Weighted Anderson clusters for the spin-1 Heisenberg J₂–J₃ chain

Each site n ∈ ℤ has a spin Sₙ of length 1 (ħ = 1), and

H = Σₙ [Sₙ·Sₙ₊₂ + 0.25 Sₙ·Sₙ₊₃].

Bound the ground-state energy per site, e, by sharing each coupling among its copies in a finite cluster, equally and then optimally.

Gaps come from the printed, rounded bounds.

If the translates of K add up to H, then e is at least K's lowest level. All bounds are verified and rounded outwards. On S₁…S₄, equal shares give

K = (1/2) (S₁·S₃ + S₂·S₄) + (1/4) S₁·S₄.

For total spin 0, with S₁ + S₂ of length 0, 1 or 2, the matrix is [[0, −√3/2, 0], [−√3/2, −5/8, −√15/8], [0, −√15/8, −15/8]]. The sectors of K begin at −2.0875 for total spin 0 (3 multiplets), −1.744 for 1 (6), −1.079 for 2 (6), −0.059 for 3 (3) and 1.25 for 4 (1). The lowest is a root of 32λ³ + 80λ² + 6λ − 45. So e ≥ −2.088.

On S₁…S₅, equal shares give

K = (1/3) (S₁·S₃ + S₂·S₄ + S₃·S₅) + (1/8) (S₁·S₄ + S₂·S₅).

The lowest sectors of K begin at −1.642 for total spin 0 (6 multiplets), −1.6911 for 1 (15), −1.262 for 2 (15) and −0.585 for 3 (10). So e ≥ −1.692.

The lowest multiplet has ⟨S₁·S₃⟩ = −1.48, ⟨S₂·S₄⟩ = −1.97 and ⟨S₃·S₅⟩ = −1.48. To first order, moving part of a positive coupling to a copy with a higher mean raises the level. Optimizing and rounding gives

K = 0.38 S₁·S₃ + 0.24 S₂·S₄ + 0.38 S₃·S₅ + 0.125 S₁·S₄ + 0.125 S₂·S₅.

The lowest sectors of K begin at −1.656 for total spin 0, −1.646 for 1, −1.308 for 2 and −0.737 for 3. So e ≥ −1.656. This cluster's −1.653 in the table below uses the shares before rounding.

Matrix-product states of bond dimension χ give e ≤ −1.174 (χ = 2), −1.357 (χ = 4), −1.381 (χ = 8), −1.412 (χ = 16), −1.432 (χ = 32) and −1.434 (χ = 48). The table has each cluster's lower bound with equal shares, that level's total spin, and the bound with optimized shares. A gap is the distance to −1.434 as a fraction of |e| ≈ 1.434.

cluster | states | equal shares | total spin | gap | optimized | gap | time
S₁…S₄ | 81 | −2.088 | 0 | 46% | −2.088 | 46% | 0.01 s
S₁…S₅ | 243 | −1.692 | 1 | 18% | −1.653 | 15% | 0.02 s
S₁…S₆ | 729 | −1.570 | 1 | 9.5% | −1.561 | 8.9% | 0.07 s
S₁…S₇ | 2187 | −1.571 | 1 | 9.6% | −1.524 | 6.3% | 0.2 s
S₁…S₈ | 6561 | −1.579 | 0 | 10% | −1.514 | 5.6% | 0.4 s
S₁…S₉ | 19683 | −1.536 | 0 | 7.1% | −1.503 | 4.8% | 2 s

So −1.503 ≤ e ≤ −1.434. The lower bound comes from the row S₁…S₉, whose shares are listed below. Optimized, S₁…S₇ already beats the −1.536 of nine spins with equal shares. On S₁…S₇ optimizing gains 0.047. With the rest kept equal, reweighting Sₙ·Sₙ₊₂ alone recovers 90% of the unrounded gain; Sₙ·Sₙ₊₃ alone, 22% (separate gains need not add up).

On S₁…S₉, the rounded shares below, listed from left to right, prove e ≥ −1.503. At the optimum, some state of the lowest level gives all copies of a term one mean. The means are uncertified.

term | copies' means at equal shares | new shares | common mean at the optimum | trial state
Sₙ·Sₙ₊₂ | −1.54, −1.50, −1.23, −1.23, −1.23, −1.50, −1.54 | 0.08, 0.11, 0.22, 0.18, 0.22, 0.11, 0.08 | −1.378 | −1.364
Sₙ·Sₙ₊₃ | −0.65, −0.57, −0.47, −0.47, −0.57, −0.65 | 0.01, 0.04, 0.075, 0.075, 0.04, 0.01 | −0.498 | −0.279

Periodic rings have the uncertified energies per site −1.5018 for 8 sites (inside [−1.503, −1.434]), −1.4988 for 9 (inside) and −1.4022 for 10 (above).

With coupling J on Sₙ·Sₙ₊₃, the cluster S₁…S₅ has these rounded best shares. The upper bounds use χ ≤ 16.

J | equal-share bound | shares of Sₙ·Sₙ₊₂ | Sₙ·Sₙ₊₃ | e ≥ | e ≤
0.125 | −1.674 | 0.45, 0.1, 0.45 | 0.0625, 0.0625 | −1.563 | −1.390
0.375 | −1.801 | 0.325, 0.35, 0.325 | 0.1875, 0.1875 | −1.801 | −1.442
0.5 | −1.961 | 0.325, 0.35, 0.325 | 0.25, 0.25 | −1.961 | −1.521
0.75 | −2.287 | 1/3, 1/3, 1/3 | 0.375, 0.375 | −2.287 | −1.716